Enclosing the natural occupation numbers of nitrosyl fluoride

Nitrosyl fluoride, FNO, lies in the yz plane, with z pointing from N to O and F on the +y side. It has F–N = 1.48 Å, N–O = 1.14 Å and ∠FNO = 111°. Ĥ is the Coulomb Hamiltonian of 14 electrons (10 more are frozen) in 10 orbitals: 6a′² 7a′² 8a′² 1a″² 9a′² 2a″² 10a′² of Hartree–Fock (RHF) in cc-pVDZ, and the 3 virtual combinations closest to the STO-3G space. Its rounded integrals define a finite-basis problem, not the continuum one. Energies are in mEh, with totals counted from E(RHF) = −228.634 Eh. The Fock levels are 6a′ −989 (47% on O), 7a′ −800 (45% on O), 8a′ −779, 1a″ −738, 9a′ −624 (85% on F), 2a″ −615 (74% on F), 10a′ −508 (39% on O), 3a″ 107 (58% on N), 11a′ 267 (59% on N) and 12a′ 797 (54% on N). Percentages are uncertified weights of orbitals on atoms and, below, of vectors in excitations i → a of the RHF determinant (only the largest are listed).

ψ is the lowest of 2528 ¹A′ states (in Cs), and n₁ ≥ … ≥ n₁₀ are the eigenvalues of its spin-summed one-electron density matrix. Given sharp floors L under its energy and β under the next level, bound them from the energies E and occupations of trial states φ: Ritz vectors in the Hartree–Fock determinant's Krylov spaces. Bounds are rounded outwards. Widths are taken from the printed bounds; other table entries, intermediate steps and diagnostics use unrounded values.

As an exception, sums of occupations come from their rounded bounds. The margin (±) from Weyl's inequality is rounded up.

The second ¹A′ level (56% 2a″ → 3a″), rounded down, is β = 147. A verified Cholesky factorization of Ĥ − β plus a rank-one term proves that only ψ lies below it (this step needs the whole matrix, and is not timed below). A converged Temple bound gives L ≈ −135.708. By Eckart, the angle between φ and ψ has sin²θ ≤ (E − L)/(β − L). Half of any orbital's occupation is a probability, sin²α, and no measurement separates two states by more than their angle, so α moves by at most θ. By min–max this holds for each n_k.

Krylov 4 lies 4.8266 above L, so θ ≤ arcsin √(4.8266/282.708) ≈ 0.1311. Its n₈ = 0.0795 has α = 0.2007, so ψ's lies between 2 sin²(0.2007 − θ) and 2 sin²(0.2007 + θ), in [0.009, 0.213]. Its n₇ = 1.9350 has α = 1.3895, so ψ's lies between 2 sin²(1.3895 − θ) and 2 sin²(1.3895 + θ), in [1.811, 1.995]. Weyl's inequality with the trace distance gives only n₈ = 0.0795 ± 0.262, which does not even prove it positive. The last column divides by the uncertified true n₈ = 0.0912.
φ | dimension | ms to find φ | E − L | θ ≤ | true θ (uncertified) | n₇ of φ | of ψ | n₈ of φ | of ψ | width/n₈
RHF | 1 | <0.1 | 136 | 0.766 | 0.32 | 2 | [1.039, 2] | 0 | [0, 0.961] | 11
Krylov 2 | 2 | 12 | 28.1 | 0.321 | 0.17 | 1.9657 | [1.618, 2] | 0.0402 | [0, 0.400] | 4.4
Krylov 4 | 4 | 25 | 4.83 | 0.132 | 0.087 | 1.9350 | [1.811, 1.995] | 0.0795 | [0.009, 0.213] | 2.2
Krylov 6 | 6 | 38 | 1.24 | 0.0662 | 0.053 | 1.9280 | [1.870, 1.970] | 0.0902 | [0.043, 0.153] | 1.2
Krylov 8 | 8 | 51 | 0.492 | 0.0418 | 0.036 | 1.9276 | [1.893, 1.956] | 0.0914 | [0.059, 0.130] | 0.78
Krylov 12 | 12 | 75 | 0.0625 | 0.0149 | 0.011 | 1.9304 | [1.919, 1.941] | 0.0906 | [0.078, 0.104] | 0.29
Krylov 16 | 16 | 97 | 0.00228 | 0.00285 | 0.0018 | 1.9310 | [1.9289, 1.9332] | 0.0910 | [0.0886, 0.0934] | 0.053

With Krylov 16's θ ≤ 0.00285:
occupation | φ's natural orbital | in φ | α | in ψ
n₁ | 75% 9a′ | 1.9991 | 1.5498 | [1.99886, 1.99935]
n₂ | 87% 6a′ | 1.9919 | 1.5070 | [1.9911, 1.9926]
n₃ | 62% 2a″ | 1.9876 | 1.4919 | [1.9866, 1.9885]
n₄ | 77% 8a′ | 1.9823 | 1.4766 | [1.9812, 1.9834]
n₅ | 78% 7a′ | 1.9768 | 1.4630 | [1.9756, 1.9781]
n₆ | 90% 10a′ | 1.9400 | 1.3966 | [1.9379, 1.9419]
n₇ | 62% 1a″ | 1.9310 | 1.3840 | [1.9289, 1.9332]
n₈ | 100% 3a″ | 0.0910 | 0.2150 | [0.0886, 0.0934]
n₉ | 100% 11a′ | 0.0816 | 0.2034 | [0.0793, 0.0839]
n₁₀ | 100% 12a′ | 0.0187 | 0.0968 | [0.0175, 0.0198]

The weak occupations, from n₈ on, add up to [0.185, 0.198], while 14 less the others gives [0.182, 0.200]. Between 0.02 and 1.98, a common rule for choosing active orbitals, lie n₅ to n₉, and provably no others. Lowering L by 0.1 would widen n₈ to [0.075, 0.108], by 1 to [0.047, 0.147] and by 10 to [0.001, 0.305].

Varying N–O, with new orbitals, Krylov 16 gives:
N–O | E − L | β − L | θ ≤ | n₇ of φ | of ψ | n₈ of φ | of ψ
1.00 Å | 0.00134 | 335 | 0.00201 | 1.9515 (10a′) | [1.9502, 1.9528] | 0.0661 (11a′) | [0.0646, 0.0676]
1.14 Å | 0.00228 | 283 | 0.00285 | 1.9310 (1a″) | [1.9289, 1.9332] | 0.0910 (3a″) | [0.0886, 0.0934]
1.30 Å | 0.00753 | 246 | 0.00554 | 1.8900 (2a″) | [1.884, 1.896] | 0.1341 (3a″) | [0.128, 0.140]
1.50 Å | 0.00717 | 209 | 0.00586 | 1.8131 (2a″) | [1.806, 1.820] | 0.2114 (3a″) | [0.204, 0.219]
1.80 Å | 0.543 | 141 | 0.0621 | 1.5583 (2a″) | [1.451, 1.657] | 0.4620 (3a″) | [0.361, 0.571]

So n₈ rises at each step from 1.00 Å to 1.80 Å.